Magnetization steps of spins 1/2 on a polyhedron of 20 triangles and 6 quadrilaterals

All 18 sites have spin s = 1/2. H = Σ J Sᵢ·Sⱼ over 42 bonds:
J = 1 on the path 1–2–…–18, 1–8, 1–10, 1–11, 2–4, 2–18, 3–5, 3–17, 3–18, 4–6, 4–8, 5–15, 5–17, 6–15, 7–9, 7–14, 8–10, 9–12, 9–14, 10–12, 11–13, 11–18, 12–14, 13–16, 15–17, 16–18
Bound the lowest energy E(S) of each total spin. With M the total Sᶻ, which M are provably the ground state's in H − hM?

Bounds on E(S) are rounded outwards (lower ones down, upper ones up), and the largest ε is rounded up. Gaps, steps and percentages come from the printed numbers.

The polarized state has E(9) = 42×0.25 = 10.5. A magnon Σ uᵢS⁻ᵢ lowers this by ε if εuᵢ = Σⱼ J sⱼ(uᵢ − uⱼ). Here Σⱼ J sⱼ is 2 on {1,2,6,7,13,16} and 2.5 on {3,4,5,8…12,14,15,17,18}, which leads to ε(ε − 2)(ε − 3)(ε − 7/2)²(ε² − 5ε + 23/4)²(ε³ − 7ε² + (27/2)ε − 11/2)(ε³ − (13/2)ε² + (51/4)ε − 57/8)² = 0. The largest ε is the top root of ε³ − 7ε² + (27/2)ε − 11/2, just under 3.9003. Magnons are bosons whose hard cores and SᶻSᶻ repulsion (J > 0) only raise the energy, so E(9 − k) ≥ 10.5 − 3.9003k, and ε is the saturation field.

For S = 6, split H − 4M into solvable pieces and their symmetry images, whose minima add up to a lower bound. S(A) sums the spins on the sites A, and a ⊗ b → c gives the sizes of two spins and of their sum. M′ is a piece's own M:
  S₁·S₂ − M′ is least at 1/2 ⊗ 1/2 → 0: −0.75 − 1×0 = −0.75; likewise S₆·S₇ and S₁₃·S₁₆
  S₄·S₈ − M′ is least at 1/2 ⊗ 1/2 → 0: −0.75 − 1×0 = −0.75; likewise S₁₁·S₁₈ and S₁₄·S₁₅
  0.5 S₄·S(2,6) − 0.75M′ is least at 1/2 ⊗ 1 → 1/2: 0.5×(−1) − 0.75×(1/2) = −0.875; likewise S₈·S(1,7), S₁₁·S(1,13), S₁₄·S(7,13), S₁₅·S(6,16) and S₁₈·S(2,16)
  0.25 S(1,8,10)² − 0.75M′ is least at spin 1/2: 0.25×0.75 − 0.75×(1/2) = −0.1875 [12 images]
  0.25 S(3,4,5)² − 0.75M′ is least at spin 1/2: 0.25×0.75 − 0.75×(1/2) = −0.1875; likewise S(3,17,18)², S(5,15,17)², S(8,9,10)², S(9,12,14)² and S(10,11,12)²
  0.25 S(3,5,17)² − M′ is least at spin 3/2: 0.25×3.75 − 1×(3/2) = −0.5625; likewise S(9,10,12)²
Bonds in several pieces get their full J: 2×0.5 = 1 on 1–8, 1–10, 3–4, 3–5 (and bonds equivalent by symmetry). The pieces' fields total 1 + 4×0.75 = 4 on every site. Subtract the squares' s(s+1) terms, 11.25. The sum is −3×0.75 − 3×0.75 − 6×0.875 − 12×0.1875 − 6×0.1875 − 2×0.5625 − 11.25 = −25.5, so at M = S, E(S) ≥ −25.5 + 4S.

A moment bound minimizes ⟨H⟩ requiring only ⟨O†O⟩ ≥ 0 for spin polynomials O of a given degree, and that S² acts as S(S+1) in the moments used. From degree 2 it also uses two facts about a sector's lowest state: ⟨[H, Sᵢ·Sⱼ×Sₖ]⟩ = 0, and ⟨[O, [H, O]]⟩ ≥ 0 for O = Σ c Sᵢ·Sⱼ. At S = 6 the sizes are 21 (<0.1 s) and 867 (2 s) moments. Certified bounds on E(S), with the pieces retuned for each S:
S | multiplets | magnons ≥ | pieces ≥ | degree 1 ≥ | degree 2 ≥ | trial ≤
8 | 17 | 6.599 | 6.500 | −3.826 | 6.565 | 6.600
7 | 135 | 2.699 | 2.500 | −6.963 | 2.778 | 2.976
6 | 663 | −1.201 | −1.500 | −9.698 | −0.564 | −0.249
5 | 2244 | −5.102 | −5.375 | −12.036 | −3.355 | −2.822
4 | 5508 | −9.002 | −9.091 | −13.980 | −5.678 | −5.070
3 | 9996 | −12.902 | −11.591 | −15.531 | −7.539 | −6.866
2 | 13,260 | −16.803 | −12.591 | −16.693 | −8.925 | −8.303
1 | 11,934 | −20.703 | −13.500 | −17.467 | −9.804 | −9.251
0 | 4862 | −24.603 | −13.500 | −17.854 | −10.166 | −9.770

Relative to the spectrum's width, about 10.5 + 9.77 = 20.27, the worst gaps to the trial energies are 73% for magnons (at S = 0), 23% for pieces (at S = 3), 51% for degree 1 (at S = 8) and 3.3% for degree 2 (at S = 3).

M = S is lowest wherever its trial energy − hS is below the lower bound − hS′ of every other spin S′. That proves these steps below saturation:
  M = 7 between h = 2.976 + 0.564 = 3.54 and 6.599 − 2.976 = 3.623
  M = 8 between h = 6.6 − 2.778 = 3.822 and 10.5 − 6.6 = 3.9
The widest of these, at 7/9 of the full M, spans 2.1% of the saturation field. The table leaves M = 0, 1, 2, 3, 4, 5 and 6 undecided.